Extinction rate of a population with double branching, pair annihilation and death by isolation

Each site of an infinite chain is empty (0) or holds a particle (1). Strings of adjacent sites change as follows:
1 → 0 at rate 1
010 → 111 at rate 1
11 → 00 at rate 1
010 → 000 at rate 0.5
Bound the gap α above the empty state: the supremum of the rates at which the mean particle number decays exponentially from every finite start.

Bounds are rounded outwards (lower ones down, upper ones up). The percentage width comes from the printed bounds.

Let [w] count the occurrences of a pattern w, with * for any site, and let a prime denote the expected rate of change. Empty sites can be eliminated, as in [10] = [1] − [11]. Then
[1]′ = 0.5[1] − 5[11] + 1.5[111]
[11]′ = 2[1] − 7[11] + 2[1*1] − 2[111] − [1*11] − [11*1] + 2[1111]
[111]′ = [1] − 2[11] + 2[1*1] − 6[111] − 2[1111] − 2[11*11] + 2[11111]

Lower bounds. These equations need not close. It is enough to find a combination F, at least a multiple of the particle number, with F′ ≤ −γF in every finite configuration; then α ≥ γ.
- F = [1] has F′ = 0.5[1] − 5[11] + 1.5[111]. On the configurations 1, 11, 101, 111, 1001, 1011, 1101, 1111, −F′/F is −0.50, 2.00, −0.50, 2.33, −0.50, 1.17, 1.17, 2.50. In general −F′ + 0.5F = 3.5[11] + 1.5[011] ≥ 0, which does not show decay.
- F = 50[1] − 27[11] = 23[1] + 27[01] has F′ = −29[1] − 61[11] − 54[1*1] + 129[111] + 27[1*11] + 27[11*1] − 54[1111]. On the configurations 1, 11, 101, 111, 1001, 1011, 1101, 1111, −F′/F is 0.58, 1.63, 1.12, 1.40, 0.58, 1.42, 1.42, 1.25. In general −F′ − 0.58F = 1.66[11] + 48[011] + 27[101] + 27[0011] + 27[0101] ≥ 0, so α ≥ 0.58.
- F = 2[1] − 2[11] + [111] = [1] + [010] has F′ = −2[1] + 2[11] − 2[1*1] + [111] + 2[1*11] + 2[11*1] − 6[1111] − 2[11*11] + 2[11111]. On the configurations 1, 11, 101, 111, 1001, 1011, 1101, 1111, −F′/F is 1.00, 1.00, 1.50, 1.00, 1.00, 1.00, 1.00, 1.50. In general −F′ − F = 2[1111] + 2[01010] ≥ 0, so α ≥ 1.

Upper bounds. Ending the process once its particles span more than 3 sites only speeds the decay. The shapes 1, 11, 101, 111 then have the generator G = [[−2.5,0,0,1], [2,−3,0,0], [3,0,−5,0], [2,2,1,−5]]. The vector f = (23, 25, 18, 30) has −Gf = (27.5, 29, 21, 36) ≤ 1.20f, so α ≤ 1.20. Widths 2, 4, 6, 9, 12 with f optimized give 2.50, 1.086, 1.0569, 1.05304, 1.05292 (the last in 4 s).

An F with F′ ≥ −γF likewise gives α ≤ γ. Linear programs over the patterns up to each length, verified in integers, give:
length | α ≥ | α ≤ | seconds
1 | fails (≈ −0.50) | 3.00 | 0.2
2 | 0.592 | 1.64 | 0.2
3 | 1.000 | 1.35 | 0.2
4 | 1.035 | 1.144 | 0.3
5 | 1.0515 | 1.082 | 0.3
6 | 1.05268 | 1.0615 | 0.7
8 | 1.05290 | 1.05371 | 18

So 1.05290 ≤ α ≤ 1.05292, a width of 0.0019% of the upper bound. Of the lengths tried, 2 is the first to prove exponential extinction.